Where the heavier nuclei go in HeH₄⁵⁺ as an uneven chain

Sites 1–5 are fixed on the z axis at 0, 1.05, 2.1, 2.8 and 4.2. Arrangement I has He on 1; II has He on 2; III has He on 3; IV has He on 4; V has He on 5. The other sites hold protons. An electron in ℝ³ has H = −½Δ − Σ Zᵢ/rᵢ in atomic units, Zᵢ being the 5 charges and rᵢ its distances to them. How do I, II, III, IV and V rank by the ground energy E, and by E + U with the nuclear repulsion U?

Bounds are rounded outwards (lower ones down, upper ones up). Differences and the percentage come from the printed bounds.

First, each one's point group, its repulsion, and the upper bound from an atomic orbital exp(−Zᵢrᵢ) on the best site:
I (C∞v): U = 1/0.7 + 3/1.05 + 1/1.4 + 1/1.75 + 3/2.1 + 2/2.8 + 1/3.15 + 2/4.2 is in [8.5079, 8.5080]. Site 1 feels the potential 1/1.05 + 1/2.1 + 1/2.8 + 1/4.2 ≈ 2.02, and gives E ≤ −3.97.
II (C∞v): U = 1/0.7 + 4/1.05 + 1/1.4 + 2/1.75 + 2/2.1 + 1/2.8 + 2/3.15 + 1/4.2 is in [9.2777, 9.2778]. Site 2 feels the potential 2/1.05 + 1/1.75 + 1/3.15 ≈ 2.79, and gives E ≤ −4.70.
III (C∞v): U = 2/0.7 + 3/1.05 + 1/1.4 + 1/1.75 + 4/2.1 + 1/2.8 + 1/3.15 + 1/4.2 is in [9.8174, 9.8175]. Site 3 feels the potential 1/0.7 + 1/1.05 + 2/2.1 ≈ 3.33, and gives E ≤ −5.07.
IV (C∞v): U = 2/0.7 + 2/1.05 + 2/1.4 + 2/1.75 + 2/2.1 + 2/2.8 + 1/3.15 + 1/4.2 is in [9.5555, 9.5556]. Site 4 feels the potential 1/0.7 + 1/1.4 + 1/1.75 + 1/2.8 ≈ 3.07, and gives E ≤ −4.85.
V (C∞v): U = 1/0.7 + 2/1.05 + 2/1.4 + 1/1.75 + 3/2.1 + 1/2.8 + 2/3.15 + 2/4.2 is in [8.2301, 8.2302]. Site 5 feels the potential 1/1.4 + 1/2.1 + 1/3.15 + 1/4.2 ≈ 1.75, and gives E ≤ −3.73.

By Lieb's monotonicity theorem, E can't fall if none of the 10 distances shrinks. No matching of equal nuclei does that for any two of I, II, III, IV and V.

Write E = −k²/2. Relative to −½Δ + k²/2, each k/rᵢ has the eigenvalue 1/n on the nth shell of Sturmians (hydrogen orbitals with exponent k) about its site. Raising these to 1/(N+1) past shell N can only strengthen the attraction, and dropping them only weaken it, so finite matrices enclose E (Birman–Schwinger). The table has these enclosures, and how many of the 10 pairs they order.
N | I | II | III | IV | V | by E | by E+U | time
2 | [−5.74, −3.07] | [−5.91, −3.54] | [−6.25, −3.85] | [−6.17, −3.68] | [−5.61, −2.84] | 0 | 0 | 60 ms
4 | [−4.60, −3.83] | [−5.06, −4.42] | [−5.40, −4.73] | [−5.27, −4.58] | [−4.36, −3.69] | 4 | 0 | 70 ms
6 | [−4.37, −4.09] | [−4.92, −4.69] | [−5.27, −5.08] | [−5.12, −4.90] | [−4.15, −3.96] | 7 | 5 | 90 ms
8 | [−4.32, −4.19] | [−4.873, −4.783] | [−5.237, −5.160] | [−5.080, −4.993] | [−4.103, −4.025] | 10 | 8 | 0.2 s
12 | [−4.282, −4.243] | [−4.853, −4.824] | [−5.220, −5.196] | [−5.061, −5.033] | [−4.082, −4.056] | 10 | 10 | 0.3 s

With the best bounds above, the differences in E are IV − III in [0.135, 0.187], II − IV in [0.180, 0.237], I − II in [0.542, 0.610] and V − I in [0.161, 0.226]. So III < IV < II < I < V. The widest enclosure is 3.5% of the least difference between III and V, 1.114. The differences in E + U are I − V in [0.051, 0.117], II − I in [0.159, 0.228], IV − II in [0.040, 0.098] and III − IV in [0.074, 0.127]. So V < I < II < IV < III.